Charge transfer with four strictly correlated electrons on 7 sites of a triangular lattice

A finite lattice model has four electrons, at most one per site. Along two unit vectors at 60°, the sites are A (1,0), B (0,1), C (1,1), D (4,0), E (5,0), F (3,1), G (4,1):

   A     D E
  B C   F G

The gate-screened pair energy 120(1/r − 1/√(r² + 36)) is rounded to w = 100, 50, 41, 27, 22, 16, 13, 10 at squared distances r² = 1, 3, 4, 7, 9, 13, 16, 21. For 0 ≤ x ≤ 0.65 the mean occupations are ρ = A x, B 0.35 + x, C 0.65, D 0.5, E 0.85 − x, F 0.95 − x, G 0.7. A plan is a mixture of configurations (lists of occupied sites) with these means, and V(x) is the least mean repulsion of any plan.

The pair energies are
    B   C  D   E   F   G
A 100 100 22  13  27  16
B     100 16  10  22  13
C         27  16  41  22
D            100 100 100
E                 50 100
F                    100

Lower bounds. For a potential u on the sites, let c be the least of repulsion minus summed u over the 35 configurations. Averaging over a plan gives V(x) ≥ c + Σ u_i ρ_i(x), a line of slope u_A + u_B − u_E − u_F. Each u below is optimal at the stated x, and a configuration that attains c is in brackets.
1. At x = 0, u = (9, 0, 36, 145, 87, 109, 140) has c = 287 − 330 = −43 (ACDG) and Σuρ = 371.4 − 187x, so V ≥ 328.4 − 187x.
2. At x = 0.65, u = (138, 129, 149, 65, 0, 76, 56) has c = 351 − 472 = −121 (ABCG) and Σuρ = 285.9 + 191x, so V ≥ 164.9 + 191x.
3. Lines 1 and 2 cross at x ≈ 0.43, where u = (9, 0, 25, 82, 26, 98, 82) has c = 222 − 133 = 89 (ABEF) and Σuρ = 229.85 − 115x, so V ≥ 318.85 − 115x.
4. Lines 1 and 3 cross at x ≈ 0.13, where u = (9, 0, 34, 94, 38, 107, 91) has c = 287 − 228 = 59 (ACDG) and Σuρ = 266.75 − 136x, so V ≥ 325.75 − 136x.
5. Lines 2 and 3 cross at x ≈ 0.50, where u = (93, 84, 109, 20, 0, 36, 56) has c = 351 − 342 = 9 (ABCG) and Σuρ = 183.65 + 141x, so V ≥ 192.65 + 141x.
6. Lines 1 and 4 cross at x ≈ 0.05, where u = (9, 0, 36, 96, 38, 109, 91) has c = 287 − 232 = 55 (ACDG) and Σuρ = 270.95 − 138x, so V ≥ 325.95 − 138x.
7. Lines 3 and 4 cross at x ≈ 0.33, where u = (9, 0, 25, 85, 29, 98, 82) has c = 222 − 136 = 86 (ABEF) and Σuρ = 233.9 − 118x, so V ≥ 319.9 − 118x.
8. Lines 3 and 5 cross at x ≈ 0.49, where u = (9, 0, 25, 46, 26, 62, 82) has c = 222 − 97 = 125 (ABEF) and Σuρ = 177.65 − 79x, so V ≥ 302.65 − 79x.
9. Lines 2 and 5 cross at x ≈ 0.56, where u = (138, 129, 154, 65, 0, 81, 56) has c = 351 − 477 = −126 (ABCG) and Σuρ = 293.9 + 186x, so V ≥ 167.9 + 186x.

Upper bounds. At both ends, and wherever the highest line changes, a plan attains it:
x = 0: 0.5 CEFG + 0.2 BDEF + 0.15 BDFG + 0.1 CDEF + 0.05 CDEG costs 0.5·329 + 0.2·298 + 0.15·351 + 0.1·334 + 0.05·365 = 328.4.
Lines 1 and 6, x = 2.45/49 = 0.05: 0.5 CEFG + 0.25 BDEF + 0.1 BDFG + 0.05 ACDG + 0.05 BCDG + 0.05 CDEF costs 0.5·329 + 0.25·298 + 0.1·351 + 0.05·287 + 0.05·278 + 0.05·334 = 319.05.
Lines 6 and 4, x = 0.2/2 = 0.1: 0.45 CEFG + 0.25 BDEF + 0.1 BCDG + 0.1 BDFG + 0.05 ACDG + 0.05 ACEF costs 0.45·329 + 0.25·298 + 0.1·278 + 0.1·351 + 0.05·287 + 0.05·247 = 312.15.
Lines 4 and 7, x = 5.85/18 = 0.325: 0.325 BCDG + 0.275 ACEF + 0.225 BEFG + 0.1 BDFG + 0.05 ACDG + 0.025 BDEF costs 0.325·278 + 0.275·247 + 0.225·295 + 0.1·351 + 0.05·287 + 0.025·298 = 281.55.
Lines 7 and 3, x = 1.05/3 = 0.35: 0.35 BCDG + 0.25 ACEF + 0.2 BEFG + 0.1 BDFG + 0.05 ABEF + 0.05 ACDG costs 0.35·278 + 0.25·247 + 0.2·295 + 0.1·351 + 0.05·222 + 0.05·287 = 278.6.
Lines 3 and 8, x = 16.2/36 = 0.45: 0.45 BCDG + 0.15 ABEF + 0.15 ACEF + 0.1 ABFG + 0.1 BEFG + 0.05 ACDG costs 0.45·278 + 0.15·222 + 0.15·247 + 0.1·278 + 0.1·295 + 0.05·287 = 267.1.
Lines 8 and 5, x = 110/220 = 0.5: 0.5 BCDG + 0.2 ABEF + 0.15 ABFG + 0.1 ACEF + 0.05 ACEG costs 0.5·278 + 0.2·222 + 0.15·278 + 0.1·247 + 0.05·267 = 263.15.
Lines 5 and 9, x = 24.75/45 = 0.55: 0.45 BCDG + 0.25 ABEF + 0.1 ABCG + 0.1 ABFG + 0.05 ACDG + 0.05 ACEF costs 0.45·278 + 0.25·222 + 0.1·351 + 0.1·278 + 0.05·287 + 0.05·247 = 270.2.
Lines 9 and 2, x = 3/5 = 0.6: 0.4 BCDG + 0.25 ABEF + 0.2 ABCG + 0.05 ABDF + 0.05 ABFG + 0.05 ACDG costs 0.4·278 + 0.25·222 + 0.2·351 + 0.05·287 + 0.05·278 + 0.05·287 = 279.5.
x = 0.65: 0.35 BCDG + 0.3 ABCG + 0.2 ABEF + 0.1 ABDF + 0.05 ABDG costs 0.35·278 + 0.3·351 + 0.2·222 + 0.1·287 + 0.05·267 = 289.05.
Mixing neighbouring plans attains it in between, so V is exact throughout. Its greatest sag below its end-to-end chord is 34.98, and relative to that the largest gap was 62% with 2 lines, 12% with 3, 7.4% with 4, 4.4% with 5 to 7 and 0.64% with 8.

At a kink two potentials are optimal, so their difference stops a combination of counts n from fluctuating:
x | slope | in every optimal plan
0.05 | −187 → −138 | n(DEG) = 2
0.1 | −138 → −136 | n(CDF) = 2
0.325 | −136 → −118 | n(AB) = 1
0.35 | −118 → −115 | n(DE) = 1
0.45 | −115 → −79 | n(DF) = 1
0.5 | −79 → 141 | n(ABC) = 2
0.55 | 141 → 186 | n(EG) = 1
0.6 | 186 → 191 | n(CF) = 1
For any bias b between −79 and 141, V(x) − bx is least at x = 0.5.